Lehmann's bounds on four ¹B₂ levels of He₃H⁵⁺ (square, R = 1.25 bohr)

Two electrons move in the continuum around fixed nuclei: He(1), He(2), He(3) and H go round a square of side R, where R = 1.25. In atomic units Ĥ = h₁ + h₂ + 1/r₁₂, with h = −∇²/2 − 2/r_He(1) − 2/r_He(2) − 2/r_He(3) − 1/r_H. Energies omit the nuclear repulsion, 2·2/1.25 + 2·4/1.25 + 2/1.768 + 4/1.768 ≈ 12.994. The point group is C2v, with He(1) at (0, 0.88, −0.13), He(2) at (0, 0, 0.76), He(3) at (0, −0.88, −0.13) and H at (0, 0, −1.01). In the sector ¹B₂ (transforming like y), the levels are E₀ ≤ E₁ ≤ …, with each multiplet counted once. Enclose the lowest few together.

Energy bounds are rounded outwards (lower ones and ρ down, upper ones up), and certified gaps are rounded up. Heights above E₀ and their percentages come from the printed bounds.

The states of h below −1.24 are counted by the eigenvalues above 1 of its Birman–Schwinger kernel. Expanding that in 2024 Sturmians, with a bound on the rest, shows that eigenvalue number 29 is at most 0.962, so there are only 28: 12×a₁ + 7×b₂ + 6×b₁ + 3×a₂. Gaussian orbitals |i⟩ approximate those, and 5×a₁ + 3×b₂ + a₂ + b₁ more allow for correlation. Bounds on their residuals prove h ≥ Σ eᵢ|i⟩⟨i| − 1.24(1 − P), where P projects on all 38. These are the main ones used below, with their radius about the centre of charge, their mean inverse distance from each kind of centre (which shows where they sit) and their e:

orbital | √⟨r²⟩ | ⟨1/r_He(1)⟩ | ⟨1/r_He(2)⟩ | ⟨1/r_H⟩ | e
1a₁ | 0.913 | 1.15 | 1.46 | 0.82 | −6.359
1b₂ | 1.13 | 1.46 | 0.81 | 0.77 | −5.122
2a₁ | 1.14 | 0.94 | 1.59 | 0.94 | −4.722
3a₁ | 1.4 | 0.99 | 0.73 | 1.21 | −3.372
4a₁ | 1.9 | 0.64 | 0.71 | 0.62 | −2.874
2b₂ | 1.7 | 0.70 | 0.75 | 0.62 | −2.680
3b₂ | 2.4 | 0.61 | 0.47 | 0.48 | −2.278
4b₂ | 2.4 | 0.53 | 0.50 | 0.51 | −1.674

Without repulsion a configuration has its bare energy, the sum of its e. A state with an electron outside P is only known to lie above −6.359 − 1.24 = −7.599, a ceiling on every bound from these orbitals. Bazley's projection restores part of the repulsion: by Cauchy–Schwarz, 1/r₁₂ is at least the operator that is (Q r₁₂ Q)⁻¹ on a set Q of configurations and 0 elsewhere, so that replacement lowers every level.

Alone in Q, a configuration is lifted by 1/⟨r₁₂⟩, which is less than its true ⟨1/r₁₂⟩, while the others stay at their bare energies. The lowest few are:

sector | configuration | bare | ⟨r₁₂⟩ | bare + 1/⟨r₁₂⟩ | ⟨1/r₁₂⟩
¹B₂ | 1a₁ 1b₂ | −6.359 − 5.122 = −11.481 | 1.084 | −10.56 | 1.22
¹B₂ | 1b₂ 2a₁ | −5.122 − 4.722 = −9.844 | 1.399 | −9.13 | 0.941
¹B₂ | 1a₁ 2b₂ | −6.359 − 2.680 = −9.039 | 1.770 | −8.47 | 0.739
¹B₂ | 1a₁ 3b₂ | −6.359 − 2.278 = −8.637 | 2.405 | −8.22 | 0.541
¹B₂ | 1b₂ 3a₁ | −5.122 − 3.372 = −8.494 | 1.450 | −7.80 | 0.973
¹B₂ | 1a₁ 4b₂ | −6.359 − 1.674 = −8.033 | 2.447 | −7.62 | 0.509
¹B₂ | 1b₂ 4a₁ | −5.122 − 2.874 = −7.996 | 2.007 | −7.50 | 0.639

That projection supplies a ρ ≤ Eₙ. Take the lowest n Ritz functions ψ of K correlated Gaussians, with upper bounds λ and residuals r = (Ĥ − λ)ψ. If their matrix of (Ĥ − x)(Ĥ − ρ) has k negative eigenvalues, then at least k levels lie between x and ρ, so Eₙ₋ₖ > x. That is Lehmann's bound. Even with half its kinetic energy, h is certified to stay above −8.5. So with T the electrons' kinetic energy and any s > 0, Ĥ + c ≥ (T + s)/2 for c = 17 + s/2. Dividing the product by Ĥ + c gives a weighted bound, in which (ρ + c)μ takes the place of ‖r‖² when x is near λ, for a certified μ ≥ 2⟨r|(T + s)⁻¹|r⟩. For comparison, "one by one" estimates the gap from applying that to single functions from the top down, each taking as its ρ the better of the result for the level above and Bazley's bound on it.

¹B₂ has 17·10 (a₁⊗b₂) + 7·4 (b₁⊗a₂) = 198 configurations. With Q made from the lowest orbitals:

orbitals | size of Q | E₀ ≥ | E₁ ≥ | E₂ ≥ | E₃ ≥ | E₄ ≥
2 | 1 | −10.559 | −9.844 | −9.039 | −8.637 | −8.494
3 | 2 | −10.548 | −9.102 | −9.039 | −8.637 | −8.494
6 | 4 | −10.525 | −9.094 | −9.039 | −8.637 | −8.033
9 | 11 | −10.512 | −9.085 | −8.637 | −8.434 | −8.033
13 | 21 | −10.493 | −9.071 | −8.433 | −8.202 | −8.033
28 | 102 | −10.479 | −9.060 | −8.401 | −8.184 | −7.737
33 | 153 | −10.460 | −9.042 | −8.368 | −8.178 | −7.700
38 | 198 | −10.429 | −9.022 | −8.365 | −8.158 | −7.694

Take n = 4, ρ = −7.694, s = 5 and c = 19.5. In brackets is each Ritz value's gap to its weighted lower bound, with both rounded outwards:

K | λ₀ | λ₁ | λ₂ | λ₃ | seconds
8 | −10.214 (6.629) | −8.780 (6.822) | −7.869 (3.577) | −7.803 (3.166) | 0.6
16 | −10.306 (2.154) | −8.884 (2.855) | −8.156 (2.643) | −8.013 (2.200) | 1.3
32 | −10.345 (0.194) | −8.943 (0.767) | −8.275 (1.261) | −8.110 (1.335) | 3.1
64 | −10.362 (0.046) | −8.973 (0.138) | −8.314 (0.404) | −8.132 (0.419) | 8.3
128 | −10.3664 (0.0094) | −8.979 (0.028) | −8.323 (0.079) | −8.140 (0.071) | 27
256 | −10.3672 (0.0014) | −8.9807 (0.0040) | −8.325 (0.013) | −8.141 (0.014) | 110

At K = 256, the certified gaps compare with the estimates from the matrix's diagonal alone:

level | ‖r‖²/(ρ − λ) | unweighted gap | μ(ρ + c)/(ρ − λ) | weighted gap | one by one
E₀ | 0.728/2.6732 ≈ 0.27 | 0.29 | 0.000298·11.806/2.6732 ≈ 0.0013 | 0.0014 | 0.0023
E₁ | 0.731/1.2867 ≈ 0.57 | 0.74 | 0.000430·11.806/1.2867 ≈ 0.0039 | 0.0040 | 0.0078
E₂ | 0.585/0.631 ≈ 0.93 | 1.3 | 0.000659·11.806/0.631 ≈ 0.012 | 0.013 | 0.044
E₃ | 0.705/0.447 ≈ 1.6 | 1.2 | 0.000489·11.806/0.447 ≈ 0.013 | 0.014 | 0.013

level | leading configurations (uncertified) | best enclosure | height above E₀
E₀ | 1a₁ 1b₂ 96% | [−10.3686, −10.3672] | —
E₁ | 1b₂ 2a₁ 89%, 1a₁ 2b₂ 6% | [−8.9847, −8.9807] | [1.3825, 1.3879] (±0.19%)
E₂ | 1a₁ 2b₂ 89%, 1b₂ 2a₁ 5% | [−8.338, −8.325] | [2.0292, 2.0436] (±0.35%)
E₃ | 1a₁ 3b₂ 94% | [−8.155, −8.141] | [2.2122, 2.2276] (±0.35%)